The Neumann gap of a polyomino of 21 squares

· · · A · · ·
· B C D E F ·
· G H I J K L
· M · N O P Q
· R · · S · ·
T U · · · · ·

With ∂ψ/∂n = 0 on the boundary of these 21 unit squares, the continuum −∇² has λ₁ = 0. Bound λ₂. Where does the comparison with a graph lose?

Bounds are rounded outwards (lower ones down, upper ones up). Widths come from the printed bounds.

Let m be the mean of ψ on a square. Over adjacent pairs, Σ(m − m′)² ≤ ∫|∇ψ|², and the variance within the squares is at most ∫|∇ψ|²/π². Adding the variances between and within them gives 1/λ₂ ≤ 1/a + 1/π², where a is the gap of the squares' graph Laplacian.

Dropping BG, CH, EJ, FK, NO, OP and PQ leaves a tree. Join every pair of squares by its path. By Cauchy–Schwarz, 21/a is at most the largest total length of the paths through one link.

link | smaller side | sizes | each side's summed distances to it | total length
HI | GHMRTU | 6, 15 | 15, 32 | 6×15 + 15×15 + 6×32 = 507
IJ | JKLOPQS | 7, 14 | 11, 35 | 7×14 + 14×11 + 7×35 = 497
GH | GMRTU | 5, 16 | 10, 47 | 5×16 + 16×10 + 5×47 = 475
DI | ABCDEF | 6, 15 | 7, 40 | 6×15 + 15×7 + 6×40 = 435
GM | MRTU | 4, 17 | 6, 63 | 4×17 + 17×6 + 4×63 = 422
MR | RTU | 3, 18 | 3, 80 | 3×18 + 18×3 + 3×80 = 348
JK | KLPQ | 4, 17 | 4, 52 | 4×17 + 17×4 + 4×52 = 344
RU | TU | 2, 19 | 1, 98 | 2×19 + 19×1 + 2×98 = 253
KL | LQ | 2, 19 | 1, 70 | 2×19 + 19×1 + 2×70 = 197
CD | BC | 2, 19 | 1, 59 | 2×19 + 19×1 + 2×59 = 175
DE | EF | 2, 19 | 1, 59 | 2×19 + 19×1 + 2×59 = 175
JO | OS | 2, 19 | 1, 57 | 2×19 + 19×1 + 2×57 = 171
TU | T | 1, 20 | 0, 117 | 20 + 117 = 137
LQ | Q | 1, 20 | 0, 89 | 20 + 89 = 109
BC | B | 1, 20 | 0, 78 | 20 + 78 = 98
EF | F | 1, 20 | 0, 78 | 20 + 78 = 98
OS | S | 1, 20 | 0, 76 | 20 + 76 = 96
KP | P | 1, 20 | 0, 72 | 20 + 72 = 92
AD | A | 1, 20 | 0, 61 | 20 + 61 = 81
IN | N | 1, 20 | 0, 52 | 20 + 52 = 72

So a ≥ 7/169 and λ₂ ≥ 0.0412. The full Laplacian has the diagonal (1, 2, 3, 4, 3, 2, 3, 3, 4, 4, 4, 2, 2, 2, 4, 3, 2, 2, 1, 1, 2). With 0.0902 taken off it, the pivots are 0.910, 1.91, 2.39, 2.39, 2.49, 1.51, 2.25, 1.69, 2.43, 2.70, 2.55, 1.52, 1.12, 1.26, 2.00, 1.30, −0.426, 1.64, 1.58, 0.910, 0.00028. Only Q's is negative, so a > 0.0902 and λ₂ ≥ 0.0893. From above, try a bilinear ψ with these corner values:

 ·  ·  · −3 −3  ·  ·  ·
 ·  2  1 −2 −4 −6 −7  ·
 ·  3  2 −1 −4 −6 −7 −8
 ·  7  5 −2 −5 −7 −8 −8
 · 13 13 −5 −6 −7 −8 −8
21 19 18  · −7 −6  ·  ·
21 20 20  ·  ·  ·  ·  ·

Summed from A to U, ∫|∇ψ|² = (10 + 12 + 60 + 40 + 24 + 6 + 88 + 172 + 60 + 30 + 12 + 4 + 304 + 52 + 16 + 6 + 0 + 184 + 4 + 16 + 16)/6 = 186, ∫ψ² = (328 + 150 + 30 + 292 + 912 + 1524 + 694 + 118 + 354 + 1104 + 1770 + 2164 + 3400 + 754 + 1414 + 2028 + 2304 + 9022 + 1522 + 14770 + 13348)/36 = 9667/6 and ∫ψ = −5/4. Without its mean, ψ gives λ₂ ≤ 0.116. On triangles of diameter h, Crouzeix–Raviart elements with Liu's correction, and conforming linear ones, give these lower and upper bounds:

h | edges | lower | upper | width/upper | time
1 | 141 | 0.096 | 0.115 | 17% | 10 ms
1/2 | 534 | 0.1011 | 0.1084 | 6.7% | 30 ms
1/4 | 2076 | 0.1031 | 0.1061 | 2.8% | 50 ms
1/8 | 8184 | 0.1039 | 0.1052 | 1.2% | 0.4 s (also bounding λ₃ to λ₆)

Test each step on an accurate normalized trial state, of energy 0.1045 (uncertified). Its Σ(m − m′)² is 0.09053, which is 87% of that energy. Its means carry 99.2% of the norm, and their Rayleigh quotient on the graph is 0.0913, against a ≈ 0.0903. The largest jumps in m are 0.14 at MR, 0.14 at GM, 0.096 at HI and 0.094 at GH.